A moment hierarchy for Fe₂₀Ni₁₂ as a pentakis dodecahedron

Sites 1, 3, 6, 8, 11, 15, 18, 21, 23, 26, 28, 31 are Ni²⁺ (s = 1); sites 2, 4, 5, 7, 9, 10, 12, 13, 14, 16, 17, 19, 20, 22, 24, 25, 27, 29, 30, 32 are Fe³⁺ (s = 5/2). H = Σ J Sᵢ·Sⱼ over 90 bonds (model values, cm⁻¹):
J = 50 on 2–4, 2–10, 2–16, 4–5, 4–7, 5–17, 5–19, 7–9, 7–20, 9–10, 9–12, 10–14, 12–13, 12–22, 13–14, 13–32, 14–29, 16–17, 16–29, 17–27, 19–20, 19–25, 20–22, 22–24, 24–25, 24–32, 25–27, 27–30, 29–30, 30–32
J = 10 on the path 5–6–…–9, the path 20–21–…–24, the path 25–26–…–29, 1–2, 1–4, 1–5, 1–16, 1–17, 2–3, 2–15, 3–4, 3–7, 3–9, 3–10, 4–6, 5–18, 6–19, 6–20, 8–12, 8–20, 8–22, 9–11, 10–11, 10–15, 11–12, 11–13, 11–14, 12–23, 13–23, 13–31, 14–15, 14–31, 15–16, 15–29, 16–28, 17–18, 17–28, 18–19, 18–25, 18–27, 19–21, 21–24, 21–25, 23–32, 24–26, 26–30, 26–32, 28–30, 29–31, 30–31, 31–32
It has 1.9×10²¹ states and 120 site symmetries. Enclose its ground-state energy E₀.

Bounds are rounded outwards (lower ones down, upper ones up). Gaps and percentages come from the printed bounds.

Luttinger–Tisza. As a matrix, J + diag(μ) ⪰ 0 for μ = 19.6 on {1,3,6,8,11,15,18,21,23,26,28,31} and 114.5 on {2,4,5,7,9,10,12,13,14,16,17,19,20,22,24,25,27,29,30,32}. Then H + ½Σ μSᵢ² is a sum of squares, and E₀ ≥ −½Σ μ s(s+1) = −½(12×19.6×2 + 20×114.5×8.75) ≥ −10254.0. With s² instead, unentangled states have ⟨H⟩ ≥ −7273.9.

Or split H into solvable pieces and their symmetry images, and add up the minima. S(A) sums the spins on the sites A:
  20 S₂·S(4,10,16) ≥ −20×(5/2)×(15/2 + 1) = −425 [20 images]
  2.5 S(1,2,4)² ≥ 0 [60 images]
Pairs in several pieces get their full J: 2×5 = 10 on 1–2; 2×20 + 2×5 = 50 on 2–4 (and pairs equivalent by symmetry). Subtract the squares' s(s+1) terms, 300×8.75 + 150×2 = 2925. So E₀ ≥ −20×425 − 2925 = −11425.

Matrix-product states of spin 1 keeping 10, 30, 100 and 300 multiplets (240 s) certify E₀ ≤ −7309.7, −7645.8, −7948.3 and −8107.0. From below, minimize ⟨H⟩ over moments that obey ⟨O†O⟩ ≥ 0 for O in a growing span of operators, and two commutator conditions that any ground state meets. Quadratics are Sᵢ·Sⱼ, Sᵢ×Sⱼ and the symmetric traceless tensors SᵢᵃSⱼᵇ (also with i = j). Gaps are relative to the best trial energy, −8107.0:
  the identity and the 32 spins, which is Luttinger–Tisza with the best μ (12 moments, <0.1 s): E₀ ≥ −10253.7, gap 26%
  + quadratics on the 90 bonds (178 moments, 0.2 s): E₀ ≥ −8589.5, gap 6.0%
  + quadratics on 240 pairs within distance 2 (727 moments, 3 s): E₀ ≥ −8529.2, gap 5.2%
  + quadratics on all 496 pairs (1221 moments, 12 s): E₀ ≥ −8466.8, gap 4.4%
  + ⟨[H, Sᵢ·Sⱼ×Sₖ]⟩ = 0 (1221 moments, 13 s): E₀ ≥ −8439.4, gap 4.1%
  + ⟨[O†, [H, O]]⟩ ≥ 0 (1221 moments, 43 s): E₀ ≥ −8403.5, gap 3.7%
So −262.61 ≤ E₀/32 ≤ −253.34. Entanglement gains at least −7273.9 + 8107 = 833.1 cm⁻¹, and the enclosure's width, 296.5, is 36% of that.

The quadratics gain 1786.9 in reaching −8466.8. That bound falls to −8656.2 (11% of the gain lost) without Sᵢ·Sⱼ, falls to −9828.7 (76% of the gain lost) without Sᵢ×Sⱼ and falls to −8470.5 (under 1% of the gain lost) without the tensors.

Uncertified mean ⟨Sᵢ·Sⱼ⟩ in the last relaxation (trial state in brackets), for 396 of the 496 pairs:
  distance 1: −0.47 (−0.47) on 60 pairs like 1–2, −5.41 (−5.22) on 30 pairs like 2–4
  distance 2: −0.51 (−0.47) on 30 pairs like 1–3, 1.77 (1.74) on 60 pairs like 1–7, 2.02 (1.94) on 60 pairs like 2–5
  distance 3: 0.44 (0.38) on 30 pairs like 1–8, −1.79 (−1.76) on 60 pairs like 1–9
  distance 4: 0.42 (0.39) on 60 pairs like 1–12
  distance 5: −1.29 (−0.91) on 6 pairs like 1–23
The pieces' gap of 41% arises as the trial state's unrounded correlations give 20 S₂·S(4,10,16) ≈ −313 against −425 and 2.5 S(1,2,4)² ≈ 18 against 0.

With ⟨H⟩ at most the trial energy, quadratics and commutators certify that in any ground state ⟨Sᵢ·Sⱼ⟩, averaged over the 60 pairs like 1–2, is in [−0.72, 0.01], which leaves its sign open. Likewise S(S+1) ≤ 194.5, so the total spin is at most 13.